Which solvable potential comes closest to a deep Gaussian cluster potential with Coulomb repulsion?

In the continuum in three dimensions, H = −10.4∇² + V(r), in MeV and fm, with V(r) = −120e^(−0.2r²) + 6 erf(0.75r)/r. With n radial nodes, bound the levels (n = 0, ℓ = 0), (n = 1, ℓ = 0), (n = 0, ℓ = 2) and (n = 1, ℓ = 1) by pointwise comparison with solvable potentials. Errors, in brackets, are relative to the binding energy.

Bounds are rounded outwards (lower ones down, upper ones up). Errors and the gap come from the printed numbers.

Let U be V plus the centrifugal term. If U − W ≥ c everywhere, min–max puts each level above c plus W's level, and U − W ≤ c puts it below. Each c is proved in interval arithmetic, for rounded parameters. Only some of the forms tried are listed. On each side the last is the best, leaving aside any that barely improves on a simpler one. Errors are measured from the middle of the node count's interval.

For n = 0, ℓ = 0, U = −120e^(−0.2r²) + 6 erf(0.75r)/r, and a validated node count gives −72.4030 < E < −72.4029.
- The Coulomb form, W = 10.4[s(s − 1)/r² − b/r], has the level 10.4[−b²/(2n + 2s)²]. With s = 1 and b = 2.38: W = −24.752/r and U − W ≥ −70.27, tightest at r ≈ 0.85. Adding 10.4[−(2.38/2)²] ≈ −14.73 gives E ≥ −85.0 (17%).
- The Pöschl–Teller form, W = 10.4[α²s(s − 1)/sinh²(αr) − α²b(b + 1) sech²(αr)], has the level 10.4[−α²(b − s − 2n)²] if b > s + 2n. With α = 0.47, s = 1 and b = 6.6: W = −115.2355776 sech²(0.47r) and U − W ≥ −0.889, tightest at r ≈ 1.1. Adding 10.4[−(0.47·5.6)²] ≈ −72.045 gives E ≥ −72.94 (0.74%).
- From below, the search found no gain from moving s away from 1 in the Coulomb form.
- The oscillator form, W = 10.4[s(s − 1)/r² + b²r²], has the level 10.4[b(4n + 2s + 1)]. With s = 1 and b = 1.33: W = 18.39656r² and U − W ≤ −112.33, tightest at r ≈ 1.1. Adding 10.4[1.33·3] ≈ 41.50 gives E ≤ −70.8 (2.2%).
- Pöschl–Teller, with α = 0.4, s = 1 and b = 8.86: W = −145.3663744 sech²(0.4r) and U − W ≤ 30.4789, tightest at r ≈ 1.5. Adding 10.4[−(0.4·7.86)²] ≈ −102.8013 gives E ≤ −72.322 (0.11%).
- From above, the search found no gain from moving s away from 1 in the oscillator form.
The gap is 0.85%. This is how far the two best curves lie from U:
r | 0.27 | 0.56 | 0.97 | 1.5 | 2.1
probability inside r | 2% | 15% | 50% | 86% | 98%
Pöschl–Teller, below | 1.03 | 0.59 | 0.03 | 0.63 | 3.36
Pöschl–Teller, above | 0.05 | 0.08 | 0.08 | 0.001 | 0.37

For n = 1, ℓ = 0, U = −120e^(−0.2r²) + 6 erf(0.75r)/r, and a validated node count gives −27.466 < E < −27.465.
- Pöschl–Teller, with α = 0.49, s = 1 and b = 6.45: W = −119.9890146 sech²(0.49r) and U − W ≥ −0.02, tightest at r ≈ 1.5 and ∞. Adding 10.4[−(0.49·3.45)²] ≈ −29.72 gives E ≥ −29.8 (8.5%).
- Oscillator, with s = 1 and b = 1.08: W = 12.13056r² and U − W ≤ −98.92, tightest at r ≈ 1.8. Adding 10.4[1.08·7] ≈ 78.624 gives E ≤ −20.2 (26%).
- Pöschl–Teller, with α = 0.42, s = 1 and b = 8.12: W = −135.857240064 sech²(0.42r) and U − W ≤ 20.991, tightest at r ≈ 2.2. Adding 10.4[−(0.42·5.12)²] ≈ −48.092 gives E ≤ −27.10 (1.3%).

For n = 0, ℓ = 2, U = −120e^(−0.2r²) + 6 erf(0.75r)/r + 62.4/r², and a validated node count gives −24.209 < E < −24.208.
- Coulomb, with s = 3 and b = 10.5: W = 62.4/r² − 109.2/r and U − W ≥ −0.29, tightest at r ≈ 1.6 and ∞. Adding 10.4[−(10.5/6)²] ≈ −31.85 gives E ≥ −32.2 (33%).
- Pöschl–Teller, with α = 0.52, s = 3 and b = 6.02: W = 16.87296/sinh²(0.52r) − 118.843006464 sech²(0.52r) and U − W ≥ −0.01, tightest at r ≈ 1.7 and ∞. Adding 10.4[−(0.52·3.02)²] ≈ −25.65 gives E ≥ −25.7 (6.2%).
- The Morse form, W = 10.4[α²b²(e^(−2α(r − s)) − 2e^(−α(r − s)))], has the level 10.4[−α²(b − n − ½)²] if b > n + ½, on the whole line, which only lowers it. With α = 1.1, s = 1.4 and b = 1.91: W = 45.9076904[e^(−2.2(r − 1.4)) − 2e^(−1.1(r − 1.4))] and U − W ≥ −0.31, tightest at r ≈ 1.9. Adding 10.4[−(1.1·1.41)²] ≈ −25.02 gives E ≥ −25.4 (4.9%).
- Kratzer, with s = 5.33 and b = 33: W = 240.02056/r² − 343.2/r and U − W ≤ 77.19, tightest at r ≈ 1.3 and 2.8. Adding 10.4[−(33/10.66)²] ≈ −99.67 gives E ≤ −22.4 (7.5%).
- Pöschl–Teller, with α = 0.44, s = 3.04 and b = 7.68: W = 12.486549504/sinh²(0.44r) − 134.220742656 sech²(0.44r) and U − W ≤ 19.304, tightest at r ≈ 1.2 and 2.2. Adding 10.4[−(0.44·4.64)²] ≈ −43.349 gives E ≤ −24.04 (0.70%).

For n = 1, ℓ = 1, U = −120e^(−0.2r²) + 6 erf(0.75r)/r + 20.8/r², and a validated node count gives −10.270 < E < −10.269.
- Pöschl–Teller, with α = 0.52, s = 2 and b = 6.2: W = 5.62432/sinh²(0.52r) − 125.5348224 sech²(0.52r) and U − W ≥ −0.04, tightest at r ≈ 1.8 and ∞. Adding 10.4[−(0.52·2.2)²] ≈ −13.61 gives E ≥ −13.7 (33%).
- Morse, with α = 1.1, s = 1.04 and b = 2.53: W = 80.5489256[e^(−2.2(r − 1.04)) − 2e^(−1.1(r − 1.04))] and U − W ≥ −0.02, tightest at r ≈ 0.57, 2.2 and ∞. Adding 10.4[−(1.1·1.03)²] ≈ −13.35 gives E ≥ −13.4 (30%).
- Kratzer, with s = 4.1 and b = 25.3: W = 132.184/r² − 263.12/r and U − W ≤ 57.78, tightest at r ≈ 0.98 and 3.2. Adding 10.4[−(25.3/10.2)²] ≈ −63.98 gives E ≤ −6.2 (40%).
- Pöschl–Teller, with α = 0.45, s = 2.03 and b = 7.4: W = 4.4034354/sinh²(0.45r) − 130.90896 sech²(0.45r) and U − W ≤ 14.221, tightest at r ≈ 0.83 and 2.7. Adding 10.4[−(0.45·3.37)²] ≈ −23.918 gives E ≤ −9.69 (5.6%).

By these comparisons, the step from (n = 1, ℓ = 0) up to (n = 0, ℓ = 2) is between 1.7 and 5.8, which proves their order.